Ising model on the breathing kagome lattice, with J₁, J₂, J₃, J₄, J₄′ and J₆

The infinite breathing kagome lattice has sites (0,0), (2,0), (0,2), repeated with periods (5,0) and (0,5), with metric R² = x² + xy + y². Each site has a spin σ = ±1, and H = Σ J σᵢσⱼ, counting each pair once, with couplings labelled by symmetry class.

class | R² | example | pairs per site
1 | 4 | (0,0) to (2,0) | 1
2 | 9 | (−3,0) to (0,0) | 1
3 | 19 | (−3,0) to (0,2) | 2
4 | 25 | (0,0) to (5,0) | 2
4′ | 25 | (0,2) to (5,2) | 1
6 | 49 | (0,−3) to (5,0) | 2

Bound the ground-state energy per site, E₀, for (J₁, J₂, J₃, J₄, J₄′, J₆) = (5, 1, 2, 1, 1, 1) and (12, 2, 6, −1, 6, −1).

With spatial averages C = ⟨σᵢσⱼ⟩, the energy per site is E = J₁C₁ + J₂C₂ + 2J₃C₃ + 2J₄C₄ + J₄′C₄′ + 2J₆C₆. An inequality that holds in every state of a small cluster can be averaged over all the cluster's symmetry images. That makes it a linear constraint on these moments in any configuration, periodic or not. Below, a, b, c, … are the values on a cluster's sites, in order, and brackets give the classes of their pairs. Each step adds a constraint that the last optimum violates, and minimizes E again. The steps were picked from a wider search, with the final certificate known.

For (5, 1, 2, 1, 1, 1), E = 5C₁ + C₂ + 4C₃ + 2C₄ + C₄′ + 2C₆. Term by term, E ≥ −15 at the moments (C₁, C₂, C₃, C₄, C₄′, C₆) = (−1, −1, −1, −1, −1, −1).
On the triangle a (−3,0), b (2,0), c (0,5) [bc in class 3; ab in 4; ac in 6], ⟨(a+b+c)²⟩ = 3 + 2C₃ + 2C₄ + 2C₆ ≥ 1, as the sum is odd, so L₁ = 1 + C₃ + C₄ + C₆ ≥ 0. It was −2 at the last optimum; now linear programming gives E ≥ −11 at (−1, −1, −1, −1, −1, 1).
On the equilateral triangle a (0,0), b (2,0), c (0,2) [all pairs in class 1], (a+b+c)² ≥ 1 gives L₂ = 1 + 3C₁ ≥ 0. It was −2; now E ≥ −23/3 at (−1/3, −1, −1, −1, −1, 1).
On (5,0), (0,2), (2,5) [all pairs in class 3], (a+b+c)² ≥ 1 gives L₃ = 1 + 3C₃ ≥ 0. It was −2; now E ≥ −19/3 at (−1/3, −1, −1/3, −1, −1, 1/3).
On (0,0), (−5,2), (0,2) [ac in 1; ab in 3; bc in 4′], (a+b+c)² ≥ 1 gives L₄ = 1 + C₁ + C₃ + C₄′ ≥ 0. It was −2/3; now E ≥ −17/3 at (−1/3, −1, −1/3, −1, −1/3, 1/3).
On (0,−3), (−3,0), (0,0) [all pairs in class 2], (a+b+c)² ≥ 1 gives L₅ = 1 + 3C₂ ≥ 0. It was −2; now E ≥ −5 at (−1/3, −1/3, −1/3, −1, −1/3, 1/3).
On (0,0), (5,0), (0,5) [ab, ac in 4; bc in 4′], (a+b+c)² ≥ 1 gives L₆ = 1 + 2C₄ + C₄′ ≥ 0. It was −4/3, but (−1/3, −1/3, −1/3, −1/3, −1/3, −1/3) still reaches −5.
On a (0,−3), b (0,0), c (2,0), d (5,0), e (0,2) [bc, be, ce in 1; ab, cd in 2; ac, de in 3; ae, bd in 4; ad in 6], ⟨(a+b+c+d+e)²⟩ = 5 + 6C₁ + 4C₂ + 4C₃ + 4C₄ + 2C₆ ≥ 1, so L₇ = 2 + 3C₁ + 2C₂ + 2C₃ + 2C₄ + C₆ ≥ 0. It was −4/3; now E ≥ −14/3 at (−1/3, 0, −1/3, 1/3, −1/3, −1).
On (5,−3), (−3,0), (0,5) [all pairs in class 6], (a+b+c)² ≥ 1 gives L₈ = 1 + 3C₆ ≥ 0. It was −2; now E ≥ −13/3 at (−1/3, 1/3, −1/3, −1/3, −1/3, −1/3).
On a (5,−3), b (2,0), c (5,0), d (0,2), e (5,2), f (0,5), g (2,5) [bd, ce, fg in 1; ab, ac, bc, df, eg in 2; be, bf, cd, cg, dg, ef in 3; ad, ae in 4; bg, cf, de in 4′; af, ag in 6], ⟨(a+b+c+d+e+f+g)²⟩ = 7 + 6C₁ + 10C₂ + 12C₃ + 4C₄ + 6C₄′ + 4C₆ ≥ 1, so L₉ = 3 + 3C₁ + 5C₂ + 6C₃ + 2C₄ + 3C₄′ + 2C₆ ≥ 0. It was −2/3; now E ≥ −21/5 at (−1/3, 7/15, −1/3, −1/3, −1/3, −1/3).
The certificate is E + 21/5 = (4/5)L₁ + (22/15)L₂ + (2/3)L₃ + (2/5)L₆ + (4/15)L₈ + (1/5)L₉, in which no term is negative. From above, a search of periodic cells suggests σ = −1 only where x − y ≡ 0, 2, 5, 8, 12, 17, 20, 23, 28, 32, 35, 38, 40, 43, 47 mod 50 (30-site cell). Per cell 20 of 30, 8 of 30, 40 of 60, 40 of 60, 20 of 30 and 40 of 60 pairs are antiparallel, which matches the optimum, so E₀ = −21/5.
Relative to the ordering energy (a uniformly random configuration’s energy minus this one’s), 21/5, the gap went 257%, 162%, 83%, 51%, 35%, 19%, 19%, 11%, 3.2%, 0, and dropping one constraint reopens it to 1.4% (L₁), 35% (L₂), 13% (L₃) or 3.2% (L₉). Dropping just L₆ or L₈ costs nothing. For general couplings the multipliers are (4J₂ + 10J₄ − 10J₄′)/5 on L₁, (5J₁ − 3J₂)/15 on L₂, (2J₃ + 2J₄′ − 2J₂ − 2J₄)/3 on L₃, (5J₄′ − 3J₂)/5 on L₆, (10J₄′ + 10J₆ − 6J₂ − 10J₄)/15 on L₈ and J₂/5 on L₉. Varying J₃ alone, the proof holds for J₃ ≥ 1.

For (12, 2, 6, −1, 6, −1), E = 12C₁ + 2C₂ + 12C₃ − 2C₄ + 6C₄′ − 2C₆. With L₁ to L₉, E ≥ −44/3 at (−1/3, −1/3, −1/3, 1, −1/3, 1).
On the sites of L₆, (b+c−a)² ≥ 1 gives L₁₀ = 1 − 2C₄ + C₄′ ≥ 0. It was −4/3; now E ≥ −40/3 at (−1/3, −1/3, −1/3, 1/3, −1/3, 1).
On (2,0), (0,2), (5,5) [ab in 1; ac, bc in 6], (a+b−c)² ≥ 1 gives L₁₁ = 1 + C₁ − 2C₆ ≥ 0. It was −4/3; now E ≥ −172/15 at (−1/3, −1/15, −1/3, 1/3, −1/3, 1/3).
On a (2,0), b (5,0), c (0,2), d (5,2), e (0,5) [ac, bd in 1; ab, ce in 2; ad, ae, bc, de in 3; be, cd in 4′], ⟨(a+b+c+d+e)²⟩ = 5 + 4C₁ + 4C₂ + 8C₃ + 4C₄′ ≥ 1, so L₁₂ = 1 + C₁ + C₂ + 2C₃ + C₄′ ≥ 0. It was −2/5; now E ≥ −32/3 at (−1/3, 1/3, −1/3, 1/3, −1/3, 1/3).
On the sites of L₉, ⟨(b+c+d+e+f+g−a)²⟩ = 7 + 6C₁ + 2C₂ + 12C₃ − 4C₄ + 6C₄′ − 4C₆ ≥ 1, so L₁₃ = 3 + 3C₁ + C₂ + 6C₃ − 2C₄ + 3C₄′ − 2C₆ ≥ 0. It was −2; now E ≥ −26/3 at (−1/3, 1/3, −1/3, 0, −1/3, −1/3).
The certificate is E + 26/3 = 2L₂ + (2/3)L₃ + 2L₄ + (1/6)L₉ + (7/6)L₁₃. Take σ = −1 only where x − y ≡ 0, 3, 5, 8, 13, 17 mod 20 (12-site cell). Per cell 8 of 12, 4 of 12, 16 of 24, 12 of 24, 8 of 12 and 16 of 24 pairs are antiparallel, which matches the optimum, so E₀ = −26/3.
Relative to the ordering energy, 26/3, the gap went 69%, 54%, 32%, 23%, 0, and dropping one constraint reopens it to 41% (L₂), 3.8% (L₃), 5.1% (L₄) or 23% (L₁₃). Dropping just L₉ costs nothing. For general couplings the multipliers are (J₁ − J₄′)/3 on L₂, (2J₃ + 2J₄ − J₂ − J₄′)/3 on L₃, 2J₄ + J₄′ − J₂ on L₄, (2J₆ − 2J₄)/3 on L₈, (J₂ + J₄)/6 on L₉ and (J₂ − 5J₄)/6 on L₁₃. Varying J₃ alone, the proof holds for J₃ ≥ 5. Below 5 the structure is beaten by σ = −1 only at (5,−3), (−3,0), (0,0), (0,2), (0,5), (2,5), with periods (10,0), (0,10) (12-site cell), with moments (−1/3, −1/3, 1/3, 0, −1, 1/3).

The searches whose results were kept took 0.05 s, with candidate clusters and inequalities already listed.